Two strictly correlated electrons in an exponential cloud with a dome-shaped core

In continuous three-dimensional space, two electrons have a density ρ that is the sum of a part ∝ (1 − r²/4) for r < 2, holding 1, and a part ∝ exp(−r), holding 1. Pairs at distance d repel with w = 1/d. V is the least mean repulsion of any plan, a joint distribution of the two positions with density ρ.

Bounds on the repulsion are rounded outwards (lower ones down, upper ones up). Gaps come from the printed numbers.

The distance is at most r₁ + r₂, with equality on opposite sides of the centre. Its mean is therefore at most ∫rρ = 1·1.25 + 1·3 = 4.25, and as w is falling and convex, V ≥ w(∫rρ) ≥ 0.235. Placing the second electron at −r₁ gives V ≤ ∫ρ/(4r) ≤ 0.360. Convexity also makes it best to match small radii with large ones, since swapping partners brings two distances closer together whenever one pair has both larger radii. With N(r) the mean number within r, the optimal plan has N(r₁) = t and N(r₂) = 2 − t, for t uniform in (0, 1). The two radii meet at r = 1.60.

To bound its energy, cut t into K equal slices. Since w is convex, a pair's mean repulsion in a slice is at least w at its mean distance (Jensen), and at most the chord of w there, drawn across all distances that the positions' ranges allow (w at the least, if they are unbounded). For K = 5, with the chords from unrounded radii:
t | inner radius | outer radius | mean distance | repulsion ≥ | ≤
0 to 0.2 | 0 to 0.812 | 4.28 to ∞ | 0.5970 + 5.714 | 0.1584 | 0.2337
0.2 to 0.4 | 0.812 to 1.06 | 3.11 to 4.28 | 0.943 + 3.64 | 0.2181 | 0.2235
0.4 to 0.6 | 1.06 to 1.25 | 2.29 to 3.11 | 1.1575 + 2.6811 | 0.2605 | 0.2651
0.6 to 0.8 | 1.25 to 1.42 | 1.79 to 2.29 | 1.338 + 1.980 | 0.3013 | 0.3043
0.8 to 1 | 1.42 to 1.60 | 1.60 to 1.79 | 1.5090 + 1.6898 | 0.3126 | 0.3137

Averaging over the slices, with the last upper bound standing for V in gap/V:
K | V ≥ | V ≤ | gap/V | time
1 | 0.235 | 0.627 | 156% | <0.01 s
2 | 0.246 | 0.344 | 39% | <0.01 s
5 | 0.25018 | 0.26806 | 7.1% | <0.01 s
20 | 0.25129 | 0.25326 | 0.78% | 0.02 s
100 | 0.251431 | 0.251626 | 0.078% | 0.1 s
500 | 0.2514452 | 0.2514685 | 0.0093% | 0.5 s

The dual certificate is the Kantorovich potential u, with u′(r) = w′(r + f), where f is the partner's radius, and u(∞) = 0. Then u(r₁) + u(r₂) − w(d) is greatest on the plan, where it equals 0.459, so V = ∫ρu − 0.459. Uncertified values:
r | N(r) | f | w(r + f) | u(r) | u(f)
0.28 | 0.010 | 8.44 | 0.115 | 0.456 | 0.117
0.49 | 0.049 | 6.32 | 0.147 | 0.453 | 0.153
0.73 | 0.150 | 4.73 | 0.183 | 0.446 | 0.196
0.95 | 0.303 | 3.60 | 0.220 | 0.437 | 0.241
1.1 | 0.440 | 2.93 | 0.248 | 0.429 | 0.278
1.3 | 0.655 | 2.08 | 0.296 | 0.414 | 0.340
1.4 | 0.772 | 1.83 | 0.310 | 0.405 | 0.363
1.5 | 0.890 | 1.698 | 0.313 | 0.395 | 0.376
1.6 | 1.005 | 1.59 | 0.313 | 0.386 | 0.386
1.9 | 1.279 | 1.36 | 0.307 | 0.357 | 0.409
3.1 | 1.599 | 1.06 | 0.240 | 0.268 | 0.432
4.7 | 1.848 | 0.735 | 0.184 | 0.197 | 0.446